Counting the bound states of a sech-type well on the line

(a) A particle on the line has H = −d²/dx² + V with V = 2 sech²x − 4 sech⁶x (ħ²/2m = 1). How many levels E₀ < E₁ < … lie below the continuum among even states? Also enclose the highest of them.
(b) As in (a), with V = 2 sech²x − 8 sech⁶x.

Bounds are rounded outwards (lower ones down, upper ones up). Gaps and percentages come from the rounded numbers as printed.

(a) All levels below are those among even states. Put y = sech²x ∈ (0, 1], so that y′ = −2y tanh x, tanh²x = 1 − y and V = 2y − 4y³. The continuum starts at 0, which is also the min–max value of any level that doesn't exist.

The Pöschl–Teller potential V₀ = −6y has levels eₙ = −(2 − 2n)² for n < 1, and a continuum from 0. Since
  V − V₀ = 8y − 4y³ = y(1 − y)(4 + 4y) + 4y ≥ 0
min–max gives E₁ ≥ 0. So there is at most one level among even states.

Take ψ = (1 + 3y/4)φ with φ = (sech x)^(1/2), so that ψ′/φ = (−1/2 − 15y/8) tanh x. Averaging over the normalized φ², ⟨yⁿ⁺¹⟩/⟨yⁿ⟩ = (2n + 1)/(2(n + 1)), so ⟨y⟩ = 1/2, ⟨y²⟩ = 3/8, ⟨y³⟩ = 5/16, ⟨y⁴⟩ = 35/128 and ⟨y⁵⟩ = 63/256. Then
  norm = ⟨1 + 3y/2 + 9y²/16⟩ = 1 + 3/4 + 27/128 = 251/128
  kinetic = ⟨1/4 + 13y/8 + 105y²/64 − 225y³/64⟩ = 1/4 + 13/16 + 315/512 − 1125/1024 = 593/1024
  potential = ⟨2y + 3y² − 23y³/8 − 6y⁴ − 9y⁵/4⟩ = 1 + 9/8 − 115/128 − 105/64 − 567/1024 = −991/1024
and E₀ ≤ (593/1024 − 991/1024)/(251/128) = −199/1004 < −0.198. That is below 0, so the count among even states is exactly one.

For real W(x), integrating ‖ψ′ + Wψ‖² by parts gives H = A†A + U, with A = d/dx + W and U = V + W′ − W². As A†A ≥ 0, E₀ ≥ inf U, and a number lies under U if the difference can be written with no negative term. With W = ay tanh x, U = (2 − 2a)y + (3a − a²)y² + (a² − 4)y³, and inf U is largest near a = 1.71. For W = (17y/10) tanh x,
  W′ = 51y²/10 − 17y/5 and W² = 289y²/100 − 289y³/100
  U = −7y/5 + 221y²/100 − 111y³/100
  U + 3/10 = 3/10 − 7y/5 + 221y²/100 − 111y³/100 = (1 − y)[(121/120)(y − 6/11)² + 61y²/600] ≥ 0
so E₀ ≥ −3/10 = −0.3.

So −0.300 ≤ E₀ ≤ −0.198, a gap of 50% of its binding energy. Numerically (uncertified) E₀ ≈ −0.2036. On the same scale the lower bound misses it by 47%, and the upper by 2.8%.

(b) Put y = sech²x ∈ (0, 1], so that y′ = −2y tanh x, tanh²x = 1 − y and V = 2y − 8y³.

The Pöschl–Teller potential V₀ = −6y has levels eₙ = −(2 − 2n)² for n < 1, and a continuum from 0. Since
  V − V₀ = 8y − 8y³ = y(1 − y)(8 + 8y) ≥ 0
min–max gives E₁ ≥ 0. So there is at most one level among even states.

The state ψ = (sech x)^a has ⟨yⁿ⁺¹⟩/⟨yⁿ⟩ = 2(a + n)/(2a + 2n + 1), and kinetic energy a²/(2a + 1). So ⟨H⟩ = a²/(2a + 1) + 4a/(2a + 1) − 64a(a + 1)(a + 2)/((2a + 1)(2a + 3)(2a + 5)), which has a minimum near a = 2.74, and a = 3 gives E₀ ≤ 9/7 + 12/7 − 1280/231 = −587/231 < −2.541. That is below 0, so the count among even states is exactly one.

With W = (a + by) tanh x, U = −a² + (a² − 2ab + a − 2b + 2)y + (2ab − b² + 3b)y² + (b² − 8)y³, and inf U is largest near a = 1.17 and b = 2.22. For W = (59/50 + 221y/100) tanh x,
  W′ = 663y²/100 − 81y/25 and W² = 3481/2500 + 4779y/1250 − 663y²/2000 − 48841y³/10000
  U = −3481/2500 − 6329y/1250 + 13923y²/2000 − 31159y³/10000
  U + 261/100 = (1 − y)[(31159/10000)(y − 19228/31159)² + 4838/155795] ≥ 0
so E₀ ≥ −261/100 = −2.61.

So −2.610 ≤ E₀ ≤ −2.541, a gap of 2.7% of its binding energy. Numerically (uncertified) E₀ ≈ −2.5744. On the same scale the lower bound misses it by 1.4%, and the upper by 1.3%.